(s + p)⊗t₁ᵤ pseudo-Jahn–Teller model with a state-dependent frequency: lowest level of a sector

A level |s⟩ (σz = −1) and three degenerate levels |i⟩ (σz = +1) are mixed by three degenerate vibrations aᵢ. Their number of quanta, N = Σaᵢ†aᵢ, has no cut-off, and in units of one quantum
H = N + 0.5σz − 0.25σzN + 0.2Σᵢ(|s⟩⟨i| + |i⟩⟨s|)(aᵢ + aᵢ†).
Enclose the lowest energy E among the states that H connects to |s⟩ with no quanta.

Bounds are rounded outwards (lower ones down, upper ones up). Gaps, misses and percentage errors come from the printed numbers.

Rotations and reflections leave one state for each N: (Σaᵢ†²)ʲ on the starting state for N = 2j, and Σaᵢ†|i⟩⟨s| on that for N = 2j+1. Raising an |s⟩ state gives Σaᵢaᵢ† = N + 3 as the squared norm, and lowering it gives N. In this chain d(n) = ⟨n|H|n⟩ and β(n) = ⟨n−1|H|n⟩², counting sites from 0.
d(2j) = 2j − 0.5 + 0.25(2j) = 2.5j − 0.5, β(2j) = 0.04(2j).
d(2j+1) = (2j+1) + 0.5 − 0.25(2j+1) = 1.5j + 1.25, β(2j+1) = 0.04(2j+3).
Thus d = −0.5, 1.25, 2, 2.75, 4.5, 4.25, 7, 5.75, … and β = 0, 0.12, 0.08, 0.2, 0.16, 0.28, 0.24, 0.36, ….

For any weight q > 0, a link can lower the energy by at most qψ(n)² + (β/q)ψ(n−1)², by a completed square. So H ≥ diag R, with R(n) = d(n) − q(n) − β(n+1)/q(n+1) and q(0) = 0. The weights q(2j) = 0.5(2j) and q(2j+1) = 0.5(2j+3) give
R(2j) = 2.5j − 0.5 − 0.5(2j) − 0.08 = 1.5j − 0.58,
R(2j+1) = 1.5j + 1.25 − 0.5(2j+3) − 0.08 = 0.5j − 0.33.
So R = −0.58, −0.33, 0.92, 0.17, 2.42, … and E ≥ R(0) = −0.58.

Now keep sites 0 to 3 exact. For the tail, q(2j) = 0.64(2j) and q(2j+1) = 0.64(2j+3) give
R(2j) = 2.5j − 0.5 − 0.64(2j) − 0.0625 = 1.22j − 0.5625,
R(2j+1) = 1.5j + 1.25 − 0.64(2j+3) − 0.0625 = 0.22j − 0.7325.
Beyond site 3, R(n) ≥ R(5) = −0.2925 ≥ x = −0.5674, so there the pivots of H − x, eliminated inwards by p(n) = d(n) − x − β(n+1)/p(n+1), are at least q(n). From q(4) = 2.56, rounding down:
p(3): 3.3174 − 0.16/2.56 → 3.2549
p(2): 2.5674 − 0.2/3.2549 → 2.5059
p(1): 1.8174 − 0.08/2.5059 → 1.7854
p(0): 0.0674 − 0.12/1.7854 → 0.0001
All are positive, so E ≥ −0.5674. The state ψ = (50, −10, 1) has Σψ² = 2601 and Σdψ² = −1250 + 125 + 2 = −1123, and the links subtract 2(500√0.12 + 10√0.08) ≥ 352.06, so ⟨H⟩ ≤ (−1123 − 352.06)/2601 ≤ −0.5671.

The coupling lowers the level by S = d(0) − E ≈ 0.0672. Each row is a separate certificate, whose pivots keep more digits than the worked ones.
last site kept | lower (pivots) | upper (chain cut there) | gap/S | time
1 | −0.5684 | −0.5660 | 0.036 | 3 ms
2 | −0.567217 | −0.567188 | 4.3e-4 | 3 ms
3 | −0.56721599 | −0.56721544 | 8.2e-6 | 3 ms
4 | −0.5672157207 | −0.5672157173 | 5.1e-8 | 3 ms

The bound −0.58 misses by 19% of S, of which 76% is ⟨R⟩ − R(0) and 24% the dropped squares. Uncertified, ⟨N⟩ ≈ 0.0372 and ⟨σz⟩ ≈ −0.927.

Second-order perturbation theory about site 0 gives −0.5 − 0.12/1.75 ≈ −0.568571, which is too low by 2.0% of S. Fourth order adds (0.12/1.75²)(0.12/1.75 − 0.08/2.5) ≈ 0.001433, and the sum, −0.567138, is too high by 0.12% of S.

With the couplings scaled by λ, new round weights, and the miss and S taken from each row's upper bound:
λ | bound from the least R | E | its miss/S
0.25 | −0.505000 | [−0.504281, −0.504280] | 17%
0.5 | −0.52000 | [−0.51706, −0.51705] | 17%
1.5 | −0.65000 | [−0.64785, −0.64784] | 1.5%
2 | −0.756000 | [−0.755527, −0.755526] | 0.19%
3 | −1.0625 | [−1.0390, −1.0389] | 4.4%